Counting the levels of a Song–Lin-type potential for bottomonium

In the continuum in three dimensions, H = −0.2∇² + V(r), in GeV and GeV⁻¹, for two quarks of mass 5, with V(r) = −0.6/√r + 0.5√r. For E = 1.2, 1 and 0.8, limit the number N(ℓ) of levels below E with angular momentum ℓ, and the total Σ(2ℓ + 1)N(ℓ).

Limits and their constants are rounded outwards to the digits shown (lower ones down, upper ones up), before being turned into whole counts. The tables' limits and the percentages come from the printed numbers.

In t = ln r, N(ℓ) counts the levels of −d²/dt² − q below −λ², where λ = ℓ + ½ and q = r²(E − V)/0.2. At E = 1.2, q = 3r^(3/2) + 6r² − 2.5r^(5/2), which peaks at r ≈ 5.0 and vanishes at 7.98. As q ≤ 43.79 ≤ 7.5², only ℓ ≤ 6 can count (Hardy). Each nodal interval needs its own share of ∫q₊^p dt, where q₊ = max(q, 0) (Bargmann for p = 1, otherwise Glaser–Martin–Grosse–Thirring):
∫q₊ dt ≈ 56.236, times 1/2, gives N ≤ 28.12/λ
∫q₊² dt ≈ 1660.4, times 3/16, gives N ≤ 311.4/λ³
∫q₊⁴ dt ≈ 2197600, times 945/8192, gives N ≤ 253600/λ⁷
∫√q₊ dt ≈ 13.154, times 2/π, gives N ≤ 8.38, as V is monotonic (Calogero–Cohn)
Solvable wells in t, with y ∝ r^b, give both limits. Morse's c + A(2y − y²) has ⌈(√A − √(λ² − c))/|b| − ½⌉ levels. A negative count means none. Interval arithmetic proves:
(a) Aimed at ℓ = 0, y = (r/5)^(3/2) allows q ≥ −0.53 + 41(2y − y²), so N ≥ ⌈3.768 − 2√(λ² + 0.53)/3⌉.
(b) Aimed at ℓ = 0, y = (r/5)^(5/4) allows q ≤ 45(2y − y²), so N ≤ ⌈4.867 − 4λ/5⌉.
The table has the three integral limits that depend on λ, which are to be rounded down, and the lettered ones, which are to be rounded up. Then come the range that all the limits prove, Calogero and Cohn's included, and the true N from a validated node count.
ℓ | p=1 | p=2 | p=4 | (a) | (b) | proved | N
0 | 56.3 | 2500 | 32500000 | 3.17 | 4.47 | 4–5 | 4
1 | 18.8 | 92.3 | 14900 | 2.65 | 3.67 | 3–4 | 3
2 | 11.3 | 19.93 | 416 | 2.03 | 2.87 | 3 | 3
3 | 8.04 | 7.27 | 39.5 | 1.38 | 2.07 | 2–3 | 2
4 | 6.25 | 3.42 | 6.79 | 0.72 | 1.27 | 1–2 | 1
5 | 5.12 | 1.88 | 1.67 | 0.06 | 0.47 | 1 | 1
6 | 4.33 | 1.14 | 0.52 | −0.60 | −0.33 | 0 | 0
The total, 62, is bracketed by 4 + 9 + 15 + 14 + 9 + 11 = 62 and 5 + 12 + 15 + 21 + 18 + 11 = 82. For ℓ ≤ 6, Bargmann alone allows 382, and all the integrals 159. Numerically, as λ rises from ½, N drops at λ ≈ 1.13, 2.74, 4.31 and 5.86. These have Σλ ≈ 14.04 and Σλ³ ≈ 303.3, which are 50% and 97% of their Lieb–Thirring limits, 28.12 and 311.4.

At E = 1, q = 3r^(3/2) + 5r² − 2.5r^(5/2), which peaks at r ≈ 3.9 and vanishes at 6.17. As q ≤ 24.07 ≤ 5.5², only ℓ ≤ 4 can count. The integrals are about 31.263, 506.85, 202540 and 9.8781, so N ≤ 15.64/λ, 95.04/λ³, 23370/λ⁷ and 6.29.
(a) Aimed at ℓ = 0, y = (r/3.9)^(3/2) allows q ≥ −0.57 + 24(2y − y²), so N ≥ ⌈2.765 − 2√(λ² + 0.57)/3⌉.
(b) Aimed at ℓ = 0, y = (r/3.9)^(5/4) allows q ≤ 0.08 + 24(2y − y²), so N ≤ ⌈3.420 − 4√(λ² − 0.08)/5⌉.
ℓ | p=1 | p=2 | p=4 | (a) | (b) | proved | N
0 | 31.3 | 761 | 3000000 | 2.16 | 3.10 | 3–4 | 3
1 | 10.5 | 28.2 | 1370 | 1.64 | 2.25 | 2–3 | 2
2 | 6.26 | 6.09 | 38.3 | 1.02 | 1.44 | 2 | 2
3 | 4.47 | 2.22 | 3.64 | 0.37 | 0.63 | 1 | 1
4 | 3.48 | 1.05 | 0.63 | −0.28 | −0.17 | 0 | 0
The total, 26, is bracketed by 3 + 6 + 10 + 7 = 26 and 4 + 9 + 10 + 7 = 30.

At E = 0.8, q = 3r^(3/2) + 4r² − 2.5r^(5/2), which peaks at r ≈ 2.9 and vanishes at 4.65. As q ≤ 12.66 ≤ 4.5², only ℓ ≤ 3 can count. The integrals are about 16.673, 141.97, 15669 and 7.2751, so N ≤ 8.337/λ, 26.62/λ³, 1808/λ⁷ and 4.64.
(a) Aimed at ℓ = 0, y = (r/2.9)^(3/2) allows q ≥ −0.06 + 12(2y − y²), so N ≥ ⌈1.809 − 2√(λ² + 0.06)/3⌉.
(b) Aimed at ℓ = 0, y = (r/2.9)^(5/4) allows q ≤ 13(2y − y²), so N ≤ ⌈2.385 − 4λ/5⌉.
ℓ | p=1 | p=2 | p=4 | (a) | (b) | proved | N
0 | 16.7 | 213 | 232000 | 1.43 | 1.99 | 2 | 2
1 | 5.56 | 7.89 | 106 | 0.79 | 1.19 | 1–2 | 1
2 | 3.34 | 1.71 | 2.97 | 0.13 | 0.39 | 1 | 1
3 | 2.39 | 0.63 | 0.29 | −0.54 | −0.41 | 0 | 0
The total, 10, is bracketed by 2 + 3 + 5 = 10 and 2 + 6 + 5 = 13.